Ising chain of four spins with a uniform cavity mode

With Pauli matrices X, Y, Z, and no cut-off on the quanta, whose energy is the unit,
H = h + a†a + gV(a + a†), g = 0.3,
h = 0.25(X₁ + X₂ + X₃ + X₄) + 0.25(Z₁Z₂ + Z₂Z₃ + Z₃Z₄),
V = Z₁ + Z₂ + Z₃ + Z₄.
Enclose the lowest energy E.

Bounds are rounded outwards (lower ones down, upper ones up). Gaps come from the printed numbers.

h has the lowest level −1.1897. With |A|² = A†A, dropping |a + gV|² leaves h − 0.09V² ≥ −1.454, where
V² = 4 + 2(Z₁Z₂ + Z₁Z₃ + Z₁Z₄ + Z₂Z₃ + Z₂Z₄ + Z₃Z₄).
The bound ignores the commutators
C = [h, V] = −0.5i(Y₁ + Y₂ + Y₃ + Y₄),
D = [V, C] = −X₁ − X₂ − X₃ − X₄,
C†C = 1 + 0.5(Y₁Y₂ + Y₁Y₃ + Y₁Y₄ + Y₂Y₃ + Y₂Y₄ + Y₃Y₄).

Eigenstates have ⟨[H, Va]⟩ = ⟨(C − V)a − gV²⟩ = 0. Adding cg times this and its adjoint turns the square into |a + g(1 − c)V − gcC|², and leaves h − g²[(1 + c²)V² − c(1 − c)D + c²C†C]. Its lowest level, a lower bound on E for any c, is at least −1.430 at c = 0.1, −1.424 at 0.15, −1.422 at 0.2, −1.425 at 0.25 and −1.433 at 0.3 (near the best of eleven values tried, 9 ms in all). For c = 0.2 the operator is
h − 0.0936V² + 0.0144D − 0.0036C†C = −0.378 + 0.2356(X₁ + X₂ + X₃ + X₄) − 0.0018(Y₁Y₂ + Y₁Y₃ + Y₁Y₄ + Y₂Y₃ + Y₂Y₄ + Y₃Y₄) + 0.0628(Z₁Z₂ + Z₂Z₃ + Z₃Z₄) − 0.1872(Z₁Z₃ + Z₁Z₄ + Z₂Z₄).

The adiabatic bound works with the coordinate q = (a + a†)/2 instead. The zero-point energy of an oscillator of frequency κ gives a†a ≥ (1 − κ²)q² − (1 − κ)/2, and what is left can be minimized at each q. The lowest level of h + 0.6qV is concave in q, so it lies above its chords, and its slope is at most 2.4 in size. At q = 0, ±0.2, …, ±1.4 it is at least −1.19, −1.224, −1.329, −1.511, −1.765, −2.084, −2.457, −2.866. With κ = 0.35 the worst piece is −0.489 − 1.595q + 0.8775q² − 0.325, at q ≈ 0.909, so E ≥ −1.539. A finer and wider grid gives −1.532 at κ = 0.35, and a coherent state at q = 0 gives E ≤ −1.189.

Ritz gives −1.291 with 1 quantum, −1.326 with 2, −1.3444 with 4 and −1.3464555 with 8. From below, E ≥ x if every 16×16 pivot Fₙ = h + n − x − (n + 1)g²VFₙ₊₁⁻¹V is positive, where a completed square shows Fₙ ≥ n/2 for large n. With that and Ritz at 18 quanta, E is in [−1.3464583, −1.3464582] (30 ms). Relative to the shift from h's level (≈ 0.157) the gaps are 68% (square), 48% (commutator) and 118% (adiabatic).

uncertified means | h | V² | D | C†C
lowest level at c = 0 | −1.01 | 4.93 | 3.70 | 0.73
at c = 0.2 | −0.98 | 5.24 | 3.66 | 0.68
Ritz state, with ⟨a†a⟩ ≈ 0.24 | −0.97 | 4.52 | 3.34 | 1.21

As g varies, with the lower bounds on the left:
g | square | commutator (c) | adiabatic (κ) | E | coherent state
0.075 | −1.201 | −1.199 (0.25) | −1.205 (0.97) | [−1.196, −1.195] | −1.189
0.15 | −1.236 | −1.227 (0.25) | −1.250 (0.88) | [−1.215, −1.214] | −1.189
0.225 | −1.307 | −1.286 (0.25) | −1.340 (0.7) | [−1.255, −1.254] | −1.189
0.3 | −1.454 | −1.422 (0.2) | −1.532 (0.35) | [−1.347, −1.346] | −1.189
0.45 | −2.658 | −2.652 (0.05) | −3.073 (0.1) | [−2.605, −2.604] | −2.590
0.6 | −5.083 | −5.081 (0.02) | −5.550 (0.05) | [−5.063, −5.062] | −5.059